A particle in a wavy disc with the harmonics 2, 5 and 6

A hard wall follows (1.25ρ cos t, ρ sin t), with ρ = 1 − 0.1 cos 2t + 0.05 cos 5t + 0.05 cos 6t. Bound the lowest eigenvalue λ of the continuum −∇² inside.

Bounds, including those on the sums u and v, are rounded outwards (lower ones down, upper ones up). Percentages come from the printed bounds.

The area is 1.259375π, so Faber–Krahn gives λ ≥ 4.592. In polar coordinates, these two sums solve −∇²ψ = k²ψ exactly, for k = 2.12 and 2.22:

u = J₀(2.12r) + 0.02 J₁(2.12r) cos θ + 0.07 J₂(2.12r) cos 2θ − 0.12 J₃(2.12r) cos 3θ − 0.59 J₄(2.12r) cos 4θ + 3.4 J₅(2.12r) cos 5θ + 15 J₆(2.12r) cos 6θ
v = J₀(2.22r) − 0.07 J₁(2.22r) cos θ + 0.02 J₂(2.22r) cos 2θ − 0.03 J₃(2.22r) cos 3θ − 0.22 J₄(2.22r) cos 4θ + 3.2 J₅(2.22r) cos 5θ + 11 J₆(2.22r) cos 6θ

Along the part of the wall that symmetry doesn't repeat, with each term rounded to four decimals and left out if that gives zero:

t | r, θ | u on the wall | v on the wall
0° | 1.250, 0.0° | −0.1200 + 0.0091 + 0.0325 − 0.0294 − 0.0528 + 0.0858 + 0.0874 = 0.0126 | −0.1747 − 0.0293 + 0.0095 − 0.0080 − 0.0228 + 0.0987 + 0.0824 = −0.0442
15° | 1.144, 12.1° | −0.0104 + 0.0101 + 0.0278 − 0.0196 − 0.0261 + 0.0285 + 0.0160 = 0.0263 | −0.0678 − 0.0333 + 0.0082 − 0.0054 − 0.0114 + 0.0330 + 0.0152 = −0.0615
30° | 1.022, 24.8° | 0.1295 + 0.0102 + 0.0176 − 0.0051 + 0.0042 − 0.0193 − 0.0242 = 0.1129 | 0.0730 − 0.0347 + 0.0053 − 0.0014 + 0.0019 − 0.0225 − 0.0231 = −0.0015
45° | 1.092, 38.7° | 0.0476 + 0.0084 + 0.0064 + 0.0096 + 0.0303 − 0.0456 − 0.0254 = 0.0313 | −0.0099 − 0.0281 + 0.0019 + 0.0027 + 0.0132 − 0.0529 − 0.0241 = −0.0972
60° | 1.202, 54.2° | −0.0716 + 0.0057 − 0.0100 + 0.0258 + 0.0371 + 0.0011 + 0.0576 = 0.0457 | −0.1279 − 0.0185 − 0.0029 + 0.0071 + 0.0161 + 0.0013 + 0.0545 = −0.0703
75° | 1.156, 71.5° | −0.0237 + 0.0032 − 0.0245 + 0.0205 − 0.0112 + 0.0606 + 0.0204 = 0.0453 | −0.0809 − 0.0107 − 0.0073 + 0.0057 − 0.0049 + 0.0701 + 0.0193 = −0.0087
90° | 1.050, 90.0° | 0.0960 − 0.0280 − 0.0293 − 0.0331 = 0.0056 | 0.0389 − 0.0084 − 0.0128 − 0.0315 = −0.0138
105° | 1.058, 108.5° | 0.0870 − 0.0035 − 0.0225 − 0.0168 − 0.0082 − 0.0405 + 0.0124 = 0.0079 | 0.0298 + 0.0118 − 0.0067 − 0.0047 − 0.0036 − 0.0470 + 0.0118 = −0.0086
120° | 1.148, 125.8° | −0.0150 − 0.0060 − 0.0096 − 0.0234 + 0.0319 − 0.0009 + 0.0448 = 0.0218 | −0.0723 + 0.0199 − 0.0029 − 0.0065 + 0.0139 − 0.0011 + 0.0424 = −0.0066
135° | 1.172, 141.3° | −0.0407 − 0.0078 + 0.0068 − 0.0112 + 0.0385 + 0.0628 − 0.0377 = 0.0107 | −0.0976 + 0.0257 + 0.0020 − 0.0031 + 0.0167 + 0.0725 − 0.0357 = −0.0195
150° | 1.125, 155.2° | 0.0105 − 0.0095 + 0.0194 + 0.0063 + 0.0059 + 0.0300 − 0.0417 = 0.0209 | −0.0469 + 0.0316 + 0.0058 + 0.0017 + 0.0026 + 0.0347 − 0.0395 = −0.0100
165° | 1.112, 167.9° | 0.0249 − 0.0103 + 0.0271 + 0.0184 − 0.0237 − 0.0251 + 0.0137 = 0.0250 | −0.0326 + 0.0345 + 0.0081 + 0.0051 − 0.0103 − 0.0290 + 0.0130 = −0.0112
180° | 1.125, 180.0° | 0.0103 − 0.0105 + 0.0300 + 0.0234 − 0.0371 − 0.0537 + 0.0488 = 0.0112 | −0.0471 + 0.0348 + 0.0089 + 0.0065 − 0.0162 − 0.0621 + 0.0462 = −0.0290

A fine grid with a bound on the second derivative proves u ≥ 0.0046 and v ≤ −0.0013 on the whole wall. As v(0) = 1, a nodal domain of v lies inside, so λ ≤ 2.22² = 4.9284. If u were negative somewhere inside, that nodal domain would have the level 2.12², and so by Faber–Krahn an area of at least 1.286π. The area 1.259375π is too small. So u is positive, and by Barta λ ≥ 2.12² = 4.4944, which falls short of the first bound. Linear programs for the coefficients, which must leave a margin for the gaps in the grid, give:

highest order | lower | upper | gap/upper | time
0 | 3.70 | 5.57 | 34% | 0.2 s
1 | 3.96 | 5.42 | 27% | 0.4 s
2 | 4.02 | 5.27 | 24% | 0.4 s
4 | 4.12 | 5.12 | 20% | 0.6 s
7 | 4.55 | 4.90 | 7.1% | 0.8 s
11 | 4.65 | 4.81 | 3.3% | 0.8 s
17 | 4.696 | 4.765 | 1.4% | 1.0 s

The best lower bound, 4.696, beats Faber–Krahn by 2.3%.